Supersymmetric fermions on a graph of seven sites and 13 bonds

Spinless fermions may not occupy both ends of a bond, and the bonds are 1–2, 1–3, 1–4, 2–5, 2–6, 2–7, 3–4, 3–5, 3–6, 3–7, 4–5, 4–6, 4–7. Pᵢ projects on the states with all neighbours of i empty, and H = Σᵢ λᵢ²Pᵢ + Σ λᵢλⱼ(Pᵢc†ᵢcⱼPⱼ + h.c.), the second sum over bonds. Find the lowest eigenvalue E₀, and the particle numbers N at which it occurs, for
  (a) λ = (2, 3, 1, 1, 2, 2, 2)
  (b) λ = (3, 1, 1, 1, 3, 3, 3)
  (c) λ = (2, 2, 3, 3, 2, 2, 2)
  (d) λ = (2, 3, 1, 1, 3, 1, 3)

(a) Q = Σ λᵢcᵢPᵢ has Q² = 0 and QQ† + Q†Q = H. So H ≥ 0, and Q pairs every state of positive energy with one of the other parity. Counting configurations by N gives Witten's index 1 − 7 + 8 − 4 + 1 = −1, so E₀ = 0. With kets listing the occupied sites, created in ascending order, Q|i⟩ = λᵢ|∅⟩ and
  Q|15⟩ = −2|1⟩ + 2|5⟩; Q|16⟩ = −2|1⟩ + 2|6⟩; Q|17⟩ = −2|1⟩ + 2|7⟩; Q|23⟩ = −|2⟩ + 3|3⟩; Q|24⟩ = −|2⟩ + 3|4⟩; Q|56⟩ = −2|5⟩ + 2|6⟩; Q|57⟩ = −2|5⟩ + 2|7⟩; Q|67⟩ = −2|6⟩ + 2|7⟩
  Q|156⟩ = 2|15⟩ − 2|16⟩ + 2|56⟩; Q|157⟩ = 2|15⟩ − 2|17⟩ + 2|57⟩; Q|167⟩ = 2|16⟩ − 2|17⟩ + 2|67⟩; Q|567⟩ = 2|56⟩ − 2|57⟩ + 2|67⟩
  Q|1567⟩ = −2|156⟩ + 2|157⟩ − 2|167⟩ + 2|567⟩
On N = 1 to 4, Q has the ranks 1, 5, 3, 1, whatever the λ, as rescaling each ket by the product of its λᵢ shows. A sector has as many zero-energy states as configurations, minus the ranks of Q into it and out of it. At N = 1 the number of zero-energy states is 7 − 1 − 5 = 1, namely 11|1⟩ − 24|2⟩ − 8|3⟩ − 8|4⟩ + 11|5⟩ + 11|6⟩ + 11|7⟩. On that state Q gives the coefficients 22 − 72 − 8 − 8 + 22 + 22 + 22 on |∅⟩, and Q† gives −22 + 22 on |15⟩, −22 + 22 on |16⟩, −22 + 22 on |17⟩, 24 − 24 on |23⟩, 24 − 24 on |24⟩, −22 + 22 on |56⟩, −22 + 22 on |57⟩, −22 + 22 on |67⟩. All these sums vanish. So E₀ = 0, and it occurs only at N = 1.

(b) Now
  Q|15⟩ = −3|1⟩ + 3|5⟩; Q|16⟩ = −3|1⟩ + 3|6⟩; Q|17⟩ = −3|1⟩ + 3|7⟩; Q|23⟩ = −|2⟩ + |3⟩; Q|24⟩ = −|2⟩ + |4⟩; Q|56⟩ = −3|5⟩ + 3|6⟩; Q|57⟩ = −3|5⟩ + 3|7⟩; Q|67⟩ = −3|6⟩ + 3|7⟩
  Q|156⟩ = 3|15⟩ − 3|16⟩ + 3|56⟩; Q|157⟩ = 3|15⟩ − 3|17⟩ + 3|57⟩; Q|167⟩ = 3|16⟩ − 3|17⟩ + 3|67⟩; Q|567⟩ = 3|56⟩ − 3|57⟩ + 3|67⟩
  Q|1567⟩ = −3|156⟩ + 3|157⟩ − 3|167⟩ + 3|567⟩
On N = 1 to 4, Q has the ranks 1, 5, 3, 1. At N = 1 the number of zero-energy states is 7 − 1 − 5 = 1, namely |1⟩ − 4|2⟩ − 4|3⟩ − 4|4⟩ + |5⟩ + |6⟩ + |7⟩. On that state Q gives the coefficients 3 − 4 − 4 − 4 + 3 + 3 + 3 on |∅⟩, and Q† gives −3 + 3 on |15⟩, −3 + 3 on |16⟩, −3 + 3 on |17⟩, 4 − 4 on |23⟩, 4 − 4 on |24⟩, −3 + 3 on |56⟩, −3 + 3 on |57⟩, −3 + 3 on |67⟩. All these sums vanish. So E₀ = 0, and it occurs only at N = 1.

(c) Now
  Q|15⟩ = −2|1⟩ + 2|5⟩; Q|16⟩ = −2|1⟩ + 2|6⟩; Q|17⟩ = −2|1⟩ + 2|7⟩; Q|23⟩ = −3|2⟩ + 2|3⟩; Q|24⟩ = −3|2⟩ + 2|4⟩; Q|56⟩ = −2|5⟩ + 2|6⟩; Q|57⟩ = −2|5⟩ + 2|7⟩; Q|67⟩ = −2|6⟩ + 2|7⟩
  Q|156⟩ = 2|15⟩ − 2|16⟩ + 2|56⟩; Q|157⟩ = 2|15⟩ − 2|17⟩ + 2|57⟩; Q|167⟩ = 2|16⟩ − 2|17⟩ + 2|67⟩; Q|567⟩ = 2|56⟩ − 2|57⟩ + 2|67⟩
  Q|1567⟩ = −2|156⟩ + 2|157⟩ − 2|167⟩ + 2|567⟩
On N = 1 to 4, Q has the ranks 1, 5, 3, 1. At N = 1 the number of zero-energy states is 7 − 1 − 5 = 1, namely 11|1⟩ − 8|2⟩ − 12|3⟩ − 12|4⟩ + 11|5⟩ + 11|6⟩ + 11|7⟩. On that state Q gives the coefficients 22 − 16 − 36 − 36 + 22 + 22 + 22 on |∅⟩, and Q† gives −22 + 22 on |15⟩, −22 + 22 on |16⟩, −22 + 22 on |17⟩, 24 − 24 on |23⟩, 24 − 24 on |24⟩, −22 + 22 on |56⟩, −22 + 22 on |57⟩, −22 + 22 on |67⟩. All these sums vanish. So E₀ = 0, and it occurs only at N = 1.

(d) Now
  Q|15⟩ = −3|1⟩ + 2|5⟩; Q|16⟩ = −|1⟩ + 2|6⟩; Q|17⟩ = −3|1⟩ + 2|7⟩; Q|23⟩ = −|2⟩ + 3|3⟩; Q|24⟩ = −|2⟩ + 3|4⟩; Q|56⟩ = −|5⟩ + 3|6⟩; Q|57⟩ = −3|5⟩ + 3|7⟩; Q|67⟩ = −3|6⟩ + |7⟩
  Q|156⟩ = |15⟩ − 3|16⟩ + 2|56⟩; Q|157⟩ = 3|15⟩ − 3|17⟩ + 2|57⟩; Q|167⟩ = 3|16⟩ − |17⟩ + 2|67⟩; Q|567⟩ = 3|56⟩ − |57⟩ + 3|67⟩
  Q|1567⟩ = −3|156⟩ + |157⟩ − 3|167⟩ + 2|567⟩
On N = 1 to 4, Q has the ranks 1, 5, 3, 1. At N = 1 the number of zero-energy states is 7 − 1 − 5 = 1, namely 22|1⟩ − 69|2⟩ − 23|3⟩ − 23|4⟩ + 33|5⟩ + 11|6⟩ + 33|7⟩. On that state Q gives the coefficients 44 − 207 − 23 − 23 + 99 + 11 + 99 on |∅⟩, and Q† gives −66 + 66 on |15⟩, −22 + 22 on |16⟩, −66 + 66 on |17⟩, 69 − 69 on |23⟩, 69 − 69 on |24⟩, −33 + 33 on |56⟩, −99 + 99 on |57⟩, −33 + 33 on |67⟩. All these sums vanish. So E₀ = 0, and it occurs only at N = 1.